Half molecule, half atom: a lower bound for masses 1, 0.8 and 5 and charges −1, −1 and 2

In the 3D continuum (ħ = 1), three particles with masses 1, 0.8 and 5 and charges −1, −1 and 2 have
H = p₁²/2 + 5p₂²/8 + p₃²/10 + 1/r₁₂ − 2/r₁₃ − 2/r₂₃.
E is the bottom of the spectrum at zero total momentum.

Final and intermediate bounds are rounded outwards (lower ones down, upper ones up), with their coefficients and those of P rounded in the safe direction. Gaps come from the printed bounds.

1. The split. H is the sum of a molecule with 1 and 2 fixed and an atom with 3 fixed, so E is at least the sum of their lowest energies:
H′ = p₃²/10 + 0.32(1/r₁₂ − 1/r₁₃ − 1/r₂₃),
H″ = p₁²/2 + 5p₂²/8 + 0.68/r₁₂ − 1.68/r₁₃ − 1.68/r₂₃.
By scaling, H′ is at least 5·0.32² times the least value of ε + 1/R, where ε is the lowest level of h = −∇²/2 − 1/r₁ − 1/r₂ with centres R apart.

2. The molecule at a few distances. Put ξ = (r₁ + r₂)/R, η = (r₂ − r₁)/R, x = η² and ψ = (ξ + c)^σ·e^(−pξ)P(x), with σ = 2R/(2p) − 1. Then hψ/ψ + 2p²/R² = (GP/P − f)/(2r₁r₂), where y = 1/(ξ + c),
f = σ[2pc + σ + 1 − 2(p(c² − 1) + cσ)y + (σ − 1)(c² − 1)y²] and GP = (1 − x)(p²P − 2P′ − 4xP″) + 4xP′.
By Barta's inequality, P > 0 and GP ≥ P·max f prove that h is at least −2p²/R². P comes from the power series, and a polynomial is nonnegative on [0, 1] if its coefficients' running sums are.
R = 1.1, p = 0.928: σ = 2.2/1.856 − 1 ≈ 0.18534, and c = 0.92 gives f ≤ 0.5362 − 0.0103y + 0.0232y² ≤ 0.5372 for 0 < y ≤ 1/1.92. P = 1 + 0.16x has GP − 0.5372P = 0.003984 + 0.15065344x − 0.13778944x² ≥ 0. So R²ε ≥ −1.722368.
R = 2.2, p = 1.61: σ = 4.4/3.22 − 1 ≈ 0.36646, and c = 0.9 gives f ≤ 1.563 − 0.017y + 0.045y² ≤ 1.567 for 0 < y ≤ 1/1.9. P = 1 + 0.51x + 0.08x² has GP − 1.567P = 0.0051 + 0.030701x + 0.360037x² − 0.207368x³ ≥ 0. So R²ε ≥ −5.1842.
R = 4.1, p = 2.58: σ = 8.2/5.16 − 1 ≈ 0.58915, and c = 0.896 gives f ≤ 3.661 − 0.022y + 0.048y² ≤ 3.663 for 0 < y ≤ 1/1.896. P = 1 + 1.49x + 0.56x² + 0.09x³ has GP − 3.663P = 0.0134 + 0.023766x + 0.258268x² + 0.321822x³ − 0.599076x⁴ ≥ 0. So R²ε ≥ −13.3128.
R = 8.4, p = 4.72: σ = 16.8/9.44 − 1 ≈ 0.77966, and c = 0.9 gives f ≤ 8.012 + 0.305y + 0.033y² ≤ 8.182 for 0 < y ≤ 1/1.9. P = 1 + 7.04x + 9.93x² + 6.05x³ + 2.11x⁴ has GP − 8.182P = 0.0164 + 0.040256x + 0.237316x² − 0.001292x³ + 46.879084x⁴ − 47.007424x⁵ ≥ 0. So R²ε ≥ −44.5568.

3. Between them. R²ε is concave, since in units of R the operator R²h is linear in R. So it lies above its chords, and for U = ε + 1/R:
R ≤ 0.73: the united atom gives R²ε ≥ −2R², and U ≥ −0.631.
0.73 to 1.1: R²ε ≥ 0.229 − 1.775R, so U ≥ 0.229/R² − 0.775/R ≥ −0.632, with the minimum at R = 0.73.
1.1 to 2.2: R²ε ≥ 1.740 − 3.148R, so U ≥ 1.740/R² − 2.148/R ≥ −0.663, with the minimum at R ≈ 1.62.
2.2 to 4.1: R²ε ≥ 4.229 − 4.279R, so U ≥ 4.229/R² − 3.279/R ≥ −0.636, with the minimum at R ≈ 2.58.
4.1 to 8.4: R²ε ≥ 16.481 − 7.267R, so U ≥ 16.481/R² − 6.267/R ≥ −0.596, with the minimum at R ≈ 5.26.
R ≥ 8.4: ε rises with R (Lieb and Simon), so U ≥ −44.5568/8.4² ≥ −0.632.
So H′ ≥ −5·0.32²·0.663 ≥ −0.340.

4. The atom. Without 0.68/r₁₂ the ground state is exp(−1.68r₁₃ − 1.344r₂₃), at −1.4112 − 1.12896 = −2.54016, and the next level is 0.84672 higher. The bare ground state has ⟨r₁₂⟩ = 3/3.36 + 3/2.688 − (3·1.68² + 7·1.68·1.344 + 3·1.344²)/(2·3.024³) ≤ 1.473, so by Cauchy–Schwarz 0.68/r₁₂ is at least 0.68/1.473 times its projector. That lifts this one state and leaves the next level where it is.
H″ ≥ −2.54016 + min(0.68/1.473, 0.84672) ≥ −2.079. Together, E ≥ −0.340 − 2.079 = −2.419.

5. Bazley's bound on the whole of H. With p₃² dropped, the bare state exp(−2r₁₃ − 1.6r₂₃) has ⟨r₁₂⟩ ≤ 1.237, and the same projection gives E ≥ −3.6 + min(1/1.237, 1.2) ≥ −2.792.

6. A trial state. Any state's mean energy bounds E from above. Put r₁₂ = x + y, r₁₃ = x + z, r₂₃ = y + z, with volume r₁₂r₁₃r₂₃ dx dy dz. For the weight exp(−αx − βy − γz), let Π = αβγ. In units of 1/Π³, the overlap (the integral of 1) is 2(α + β + γ)(αβ + αγ + βγ) − 4Π, and the integral of 1/r₁₂ is 2α²β² + (α + β + γ)Π. By parts, ψ = e^(−F) has ⟨p²⟩ = ⟨∇²F⟩/2. Take ψ = exp(r₁₂/2 − 9r₁₃/2 − 7r₂₃/2).
ψ² has (α, β, γ) = (8, 6, 16), Π = 768 and overlap 2·30·272 − 4·768 = 13248. 1/r₁₂ gives 2·48² + 23040 = 27648, 1/r₁₃ gives 2·128² + 23040 = 55808 and 1/r₂₃ gives 2·96² + 23040 = 41472.
Then p₁² gives −(1/2)·27648 + (9/2)·55808 = 237312, p₂² gives −(1/2)·27648 + (7/2)·41472 = 131328 and p₃² gives (9/2)·55808 + (7/2)·41472 = 396288. The kinetic energy is (1/2)·237312 + (5/8)·131328 + 0.1·396288 = 240364.8 and the net attraction is −27648 + 2·55808 + 2·41472 = 166912.
Multiplying the exponents by λ gives ⟨H⟩ ≤ 18.144λ² − 12.599λ. At λ ≈ 0.3472, E ≤ −12.599²/(4·18.144) ≤ −2.187.

Result: −2.419 ≤ E ≤ −2.187. Relative to the trial state's total binding, 2.187, the gaps are 10.6% (molecule plus atom) and 27.7% (Bazley). A large basis gives −2.214 (uncertified), 0.205 above the lower bound and 0.027 below the upper.

Second case. Three particles with masses 1, 0.8 and 5 and charges −1, −1 and 4 have
H = p₁²/2 + 5p₂²/8 + p₃²/10 + 1/r₁₂ − 4/r₁₃ − 4/r₂₃.

1. The split.
H′ = p₃²/10 + 0.72(1.05/r₁₂ − 1/r₁₃ − 1/r₂₃),
H″ = p₁²/2 + 5p₂²/8 + 0.244/r₁₂ − 3.28/r₁₃ − 3.28/r₂₃.
By scaling, H′ is at least 5·0.72² times the least value of ε + 1.05/R, where ε is the lowest level of h = −∇²/2 − 1/r₁ − 1/r₂ with centres R apart.

2. The molecule at a few distances.
R = 1.4, p = 1.14: σ = 2.8/2.28 − 1 ≈ 0.22807, and c = 0.9 gives f ≤ 0.749 + 0.006y + 0.034y² ≤ 0.762 for 0 < y ≤ 1/1.9. P = 1 + 0.26x has GP − 0.762P = 0.0176 + 0.400176x − 0.337896x² ≥ 0. So R²ε ≥ −2.5992.
R = 3.9, p = 2.48: σ = 7.8/4.96 − 1 ≈ 0.57258, and c = 0.896 gives f ≤ 3.446 − 0.027y + 0.049y² ≤ 3.446 for 0 < y ≤ 1/1.896. P = 1 + 1.352x + 0.468x² + 0.077x³ has GP − 3.446P = 0.0004 + 0.0019488x + 0.0003184x² + 0.5638516x³ − 0.4735808x⁴ ≥ 0. So R²ε ≥ −12.3008.
R = 9.5, p = 5.25: σ = 19/10.5 − 1 ≈ 0.80952, and c = 0.927 gives f ≤ 9.345 − 0.019y + 0.022y² ≤ 9.345 for 0 < y ≤ 1/1.927. P = 1 + 9.1x + 16x² + 12x³ + 5.05x⁴ + 1.39x⁵ has GP − 9.345P = 0.0175 + 0.81675x + 0.66125x² − 1.19x³ − 0.251625x⁴ + 39.0317x⁵ − 38.311875x⁶ ≥ 0. So R²ε ≥ −55.125.

3. Between them. R²ε is concave, since in units of R the operator R²h is linear in R. So it lies above its chords, and for U = ε + 1.05/R:
R ≤ 0.75: the united atom gives R²ε ≥ −2R², and U ≥ −0.6.
0.75 to 1.4: R²ε ≥ 0.576 − 2.268R, so U ≥ 0.576/R² − 1.218/R ≥ −0.644, with the minimum at R ≈ 0.946.
1.4 to 3.9: R²ε ≥ 2.834 − 3.881R, so U ≥ 2.834/R² − 2.831/R ≥ −0.708, with the minimum at R ≈ 2.00.
3.9 to 9.5: R²ε ≥ 17.526 − 7.648R, so U ≥ 17.526/R² − 6.598/R ≥ −0.621, with the minimum at R ≈ 5.31.
R ≥ 9.5: ε rises with R (Lieb and Simon), so U ≥ −55.125/9.5² ≥ −0.611.
So H′ ≥ −5·0.72²·0.708 ≥ −1.84.

4. The atom. Without 0.244/r₁₂ the ground state is exp(−3.28r₁₃ − 2.624r₂₃), at −5.3792 − 4.30336 = −9.68256, and the next level is 3.22752 higher. The bare ground state has ⟨r₁₂⟩ = 3/6.56 + 3/5.248 − (3·3.28² + 7·3.28·2.624 + 3·2.624²)/(2·5.904³) ≤ 0.7540, so by Cauchy–Schwarz 0.244/r₁₂ is at least 0.244/0.7540 times its projector.
H″ ≥ −9.68256 + min(0.244/0.7540, 3.22752) ≥ −9.36. Together, E ≥ −1.84 − 9.36 = −11.2.

5. Bazley's bound on the whole of H. With p₃² dropped, the bare state exp(−4r₁₃ − 3.2r₂₃) has ⟨r₁₂⟩ ≤ 0.6183, and the same projection gives E ≥ −14.4 + min(1/0.6183, 4.8) ≥ −12.79.

6. A trial state. Take ψ = exp(−2r₁₃ − 3r₂₃/2).
ψ² has (α, β, γ) = (4, 3, 7), Π = 84 and overlap 2·14·61 − 4·84 = 1372. 1/r₁₂ gives 2·12² + 1176 = 1464, 1/r₁₃ gives 2·28² + 1176 = 2744 and 1/r₂₃ gives 2·21² + 1176 = 2058.
Then p₁² gives 2·2744 = 5488, p₂² gives (3/2)·2058 = 3087 and p₃² gives 2·2744 + (3/2)·2058 = 8575. The kinetic energy is (1/2)·5488 + (5/8)·3087 + 0.1·8575 = 44247/8 and the net attraction is −1464 + 4·2744 + 4·2058 = 17744.
Multiplying the exponents by λ gives ⟨H⟩ ≤ 4.0313λ² − 12.932λ. At λ ≈ 1.604, E ≤ −12.932²/(4·4.0313) ≤ −10.37.

Result: −11.2 ≤ E ≤ −10.37. Relative to the trial state's total binding, 10.37, the gaps are 8.0% (molecule plus atom) and 23.3% (Bazley). A large basis gives −10.42 (uncertified).